Building the Kantorovich potential of three electrons on 10 sites of a kagome lattice

A finite lattice model has three electrons, at most two per site. Along two unit vectors at 60°, the sites are A (2,0), B (3,0), C (1,1), D (3,1), E (0,2), F (1,2), G (2,2), H (3,2), J (1,3), K (1,4):

    A B
   C   D
  E F G H
     J
      K

The Coulomb pair energy 60/r is rounded to w = 60, 35, 30, 23, 20, 17, 17 at squared distances r² = 1, 3, 4, 7, 9, 12, 13. A pair on one site has w = 120. The mean occupations are ρ = A 0.4, B 0.5, C 0.2, D 0.2, E 0.1, F 0.1, G 0.3, H 0.3, J 0.5, K 0.4. A plan is a mixture of configurations (lists of occupied sites) with these means, and V is the least mean repulsion of any plan. No quantum state with these occupations has less.

The pair energies are
    A   B   C   D   E   F   G   H   J   K
A 120  60  60  35  30  35  30  23  23  17
B     120  35  60  23  30  35  30  23  17
C         120  30  60  60  35  23  30  20
D             120  23  35  60  60  30  23
E                 120  60  30  20  35  23
F                     120  60  30  60  30
G                         120  60  60  35
H                             120  35  30
J                                 120  60
K                                     120

Given any potential u on the sites, call a configuration's repulsion minus its sum of u its net energy. If c is the lowest of the 210 net energies, averaging gives V ≥ c + Σ u_i ρ_i. Start from u = 0. The lowest configuration is BEK, so V ≥ c = 23 + 17 + 23 = 63.

If every lowest configuration has at most k electrons in a set S, but ρ(S) > k, raising u on S by δ gains δ(ρ(S) − k), until a fuller configuration ties. Each step scans many sets for an S with a large gain. It lists the configurations that are lowest, then one that ties with them soonest and its present net energy.
1. S = GJ has ρ = 0.8 but gets none from BEK. AHJ has 1 there, at 81, so δ = 18. Now u = (0, 0, 0, 0, 0, 0, 18, 0, 18, 0), c = 63, V ≥ 77.4.
2. S = BCDFGH has ρ = 1.6 but gets 1 from AHJ, BEJ, BEK. BGK has 2 there, at 87 − 18 = 69, so δ = 6. Now u = (0, 6, 6, 6, 0, 6, 24, 6, 18, 0), c = 57, V ≥ 81.
3. S = ABDF has ρ = 1.2 but gets 1 from AHJ, BEJ, BEK, BGK. ADJ has 2 there, at 88 − 6 − 18 = 64, so δ = 7. Now u = (7, 13, 6, 13, 0, 13, 24, 6, 18, 0), c = 50, V ≥ 82.4.
4. S = CF has ρ = 0.3 but gets none from ADJ, AHJ, BEJ, BEK, BGK. BCJ has 1 there, at 88 − 13 − 6 − 18 = 51, so δ = 1. Now u = (7, 13, 7, 13, 0, 14, 24, 6, 18, 0), c = 50, V ≥ 82.7.
5. S = CDFGH has ρ = 1.1 but gets at most 1 from ADJ, AHJ, BCJ, BEJ, BEK, BFK, BGK. CDJ has 2 there, at 90 − 7 − 13 − 18 = 52, so δ = 2. Now u = (7, 13, 9, 15, 0, 16, 26, 8, 18, 0), c = 48, V ≥ 82.9.
6. S = E has ρ = 0.1 but gets none from ADJ, AHJ, BCJ, BFK, BGK, CDJ. BEG has 1 there, at 88 − 13 − 26 = 49, so δ = 1. Now u = (7, 13, 9, 15, 1, 16, 26, 8, 18, 0), c = 48, V ≥ 83.
7. S = ACEK has ρ = 1.1 but gets 1 from ADJ, AHJ, BCJ, BEG, BFK, BGK, CDJ. AGK has 2 there, at 82 − 7 − 26 = 49, so δ = 1. Now u = (8, 13, 10, 15, 2, 16, 26, 8, 18, 1), c = 47, V ≥ 83.1.

The lowest configurations can now be mixed into ρ, and such a plan attains the bound:
probability | configuration | repulsion | sum of u
0.3 | AHJ | 23 + 23 + 35 = 81 | 34
0.2 | BGK | 35 + 17 + 35 = 87 | 40
0.1 | ADJ | 35 + 23 + 30 = 88 | 41
0.1 | BCJ | 35 + 23 + 30 = 88 | 41
0.1 | BEG | 23 + 35 + 30 = 88 | 41
0.1 | BFK | 30 + 17 + 30 = 77 | 30
0.1 | CDK | 30 + 20 + 23 = 73 | 26
Hence V = 0.3·81 + 0.2·87 + 0.1·88 + 0.1·88 + 0.1·88 + 0.1·77 + 0.1·73 = 83.1, which is 125.83 below the mean field, ½Σ_ij w_ij ρ_i ρ_j = 208.93. Relative to that 125.83, the gap was 16% initially, 1.7% after step 2, 0.32% after step 4 and 0.079% after step 6.

Since c doesn't depend on ρ, the same u is a tangent bound for every other density:
charge moved | tangent bound | exact | an optimal plan
0.1 from B to A | 83.1 − 0.1·5 = 82.6 | 82.6 | 0.3 AHJ + 0.1 ADJ + 0.1 AGK + 0.1 BCJ + 0.1 BEG + 0.1 BFK + 0.1 BGK + 0.1 CDK
0.1 from D to A | 83.1 − 0.1·7 = 82.4 | 82.5 | 0.3 AHJ + 0.1 ADJ + 0.1 AGK + 0.1 BCJ + 0.1 BCK + 0.1 BEG + 0.1 BFK + 0.1 BGK
0.2 from H to A | 83.1 + 0.2·0 = 83.1 | 85.2 | 0.2 ADJ + 0.2 AGK + 0.1 ABJ + 0.1 AHJ + 0.1 BCJ + 0.1 BCK + 0.1 BEG + 0.1 BFK
0.4 from A to E | 83.1 − 0.4·6 = 80.7 | 84.2 | 0.2 CHJ + 0.1 BEG + 0.1 BEJ + 0.1 BFK + 0.1 BGK + 0.1 BHJ + 0.1 DEJ + 0.1 DEK + 0.1 EGK